Building a superpotential for a sum of inverse powers in two dimensions, one function at a time

In the continuum in two dimensions, H = −∇² + V(r) (ħ = 1, mass ½), with V(r) = −4/r + 2/r^(3/2). Bound the lowest level E with m = 0 and with |m| = 2 by factorizing H. Errors are relative to the binding energy.

Bounds are rounded outwards (lower ones down, upper ones up). Errors come from the printed numbers, unless stated otherwise.

For m = 0 and any φ(r), let A = d/dr − 1/(2r) + φ. On reduced radial functions H = A†A + L, where L = V + φ′ + φ/r − φ², so E ≥ inf L (Barta), as A†A ≥ 0. If the solution of Au = 0 has a finite norm and energy, it gives the upper bound ⟨L⟩. Maximizing inf L is a convex problem. Of 27 candidate terms, each step adds the one that does best and can be rounded and proved in interval arithmetic, with near ties going to the shorter formula. A few of the others, picked by rank, are compared with it, using unrounded and uncertified optima. The tables give each step's bounds, L at a few radii, and the time to round and prove the lower bound. Errors are measured from the middle of the node count's interval.

1. Alone, r/(4 + r²) leaves an error of 31%. Using r/√(4 + r²) instead would make it about the same, and using r e^(−0.5r) instead would make it 1.1 times as large. With φ = 2.6r/(4 + r²), L = 2/r^(3/2) − 4/r + 5.2/(4 + r²) − 11.96r²/(4 + r²)² ≥ −1.45, tightest at r ≈ 0.84. Here u = √r (4 + r²)^(−1.3).
2. Adding 1/√r removes 38% of the error. That gain would be 129% as large with 1/r^(3/4) (which couldn't be rounded and proved), 42% with r/(0.25 + r²) and 35% with r e^(−r). With φ = 3.5r/(4 + r²) − 0.35/√r, L = 1.825/r^(3/2) − 4.1225/r + 7/(4 + r²) + 2.45√r/(4 + r²) − 19.25r²/(4 + r²)² ≥ −1.32, tightest at r ≈ 0.50 and 2.0.
3. Adding r/√(0.25 + r²) removes 73% of the error. That gain would be 74% as large with a constant, 45% with e^(−0.2r) and 24% with r e^(−r²). With φ = 0.5r/(4 + r²) − 0.83/√r + 1.071r/√(0.25 + r²), L = 1.585/r^(3/2) − 4.6889/r + 2.142/√(0.25 + r²) + 1.77786√r/√(0.25 + r²) − 1.147041r²/(0.25 + r²) + 1/(4 + r²) + 0.83√r/(4 + r²) − 1.071r²/(0.25 + r²)^(3/2) − 1.071r²/((4 + r²)√(0.25 + r²)) − 1.25r²/(4 + r²)² ≥ −1.167, tightest at r ≈ 0.38 and 1.5.

A validated node count gives −1.1111 < E < −1.1110.
step | lower | error | upper | error | L(0.3) | L(0.9) | L(1.7) | L(2.8) | L(5) | time
1 | −1.45 | 31% | −0.41 | 63% | 0.05 | −1.44 | −1.42 | −1.23 | −0.80 | 10 ms
2 | −1.32 | 19% | u ∉ L² | – | −0.70 | −1.18 | −1.29 | −1.22 | −0.80 | 30 ms
3 | −1.167 | 5.0% | −1.080 | 2.8% | −1.121 | −1.154 | −1.166 | −1.131 | −1.048 | 50 ms

Refitting without one term multiplies the final unrounded error by 2.4 (r/(4 + r²)), 5.5 (1/√r) and 3.6 (r/√(0.25 + r²)).

For |m| = 2, L = V + φ′ + 5φ/r − φ².

1. Alone, a constant leaves an error of 4.4%. Using 1/(20 + r) instead would make it 2.4 times as large, and using e^(−0.05r) instead would make it 2.8 times as large. With φ = 0.53, L = 2/r^(3/2) − 1.35/r − 0.2809 ≥ −0.373, tightest at r ≈ 4.9. Here u = r^(5/2) exp(−0.53r).
2. Adding r/√(25 + r²) removes 89% of the error. That gain would be 99% as large with 1/(2 + r). With φ = 0.38 + 0.1854r/√(25 + r²), L = 2/r^(3/2) − 2.1/r − 0.1444 + 1.1124/√(25 + r²) − 0.140904r/√(25 + r²) − 0.03437316r²/(25 + r²) − 0.1854r²/(25 + r²)^(3/2) ≥ −0.359, tightest at r ≈ 3.2 and 8.0. Here u = r^(5/2) exp(−0.38r − 0.1854√(25 + r²)).
3. Adding r/(4 + r²) removes 56% of the error. That gain would be 90% as large with r/√(4 + r²). With φ = 0.14 + 0.384r/√(25 + r²) + 0.55r/(4 + r²), L = 2/r^(3/2) − 3.3/r − 0.0196 + 2.304/√(25 + r²) − 0.10752r/√(25 + r²) + 3.3/(4 + r²) − 0.154r/(4 + r²) − 0.147456r²/(25 + r²) − 0.4224r²/((4 + r²)√(25 + r²)) − 0.384r²/(25 + r²)^(3/2) − 1.4025r²/(4 + r²)² ≥ −0.35801, tightest at r ≈ 2.7 and 6.2.

A validated node count gives −0.3572217 < E < −0.3572216.
step | lower | error | upper | error | L(2) | L(3.5) | L(5.5) | L(8.1) | L(10) | time
1 | −0.373 | 4.4% | −0.3555 | 0.48% | −0.249 | −0.361 | −0.371 | −0.361 | −0.353 | 6 ms
2 | −0.359 | 0.50% | −0.357136 | 0.024% | −0.3425 | −0.3588 | −0.3582 | −0.3589 | −0.3585 | 30 ms
3 | −0.35801 | 0.22% | −0.357205 | 0.0047% | −0.35763 | −0.35768 | −0.35789 | −0.35701 | −0.35426 | 50 ms

At step 3 the dual optimum (uncertified), the lowest-energy distribution that these terms can't rule out, puts probabilities 0.0017, 0.1808 and 0.8175 at r ≈ 1.56, 2.54 and 6.27. Its ⟨r⟩ ≈ 5.59 and ⟨V⟩ ≈ −0.615 compare with the true 5.79 and −0.616.

These factorizations alone put the excitation energy between 0.721 and 0.810.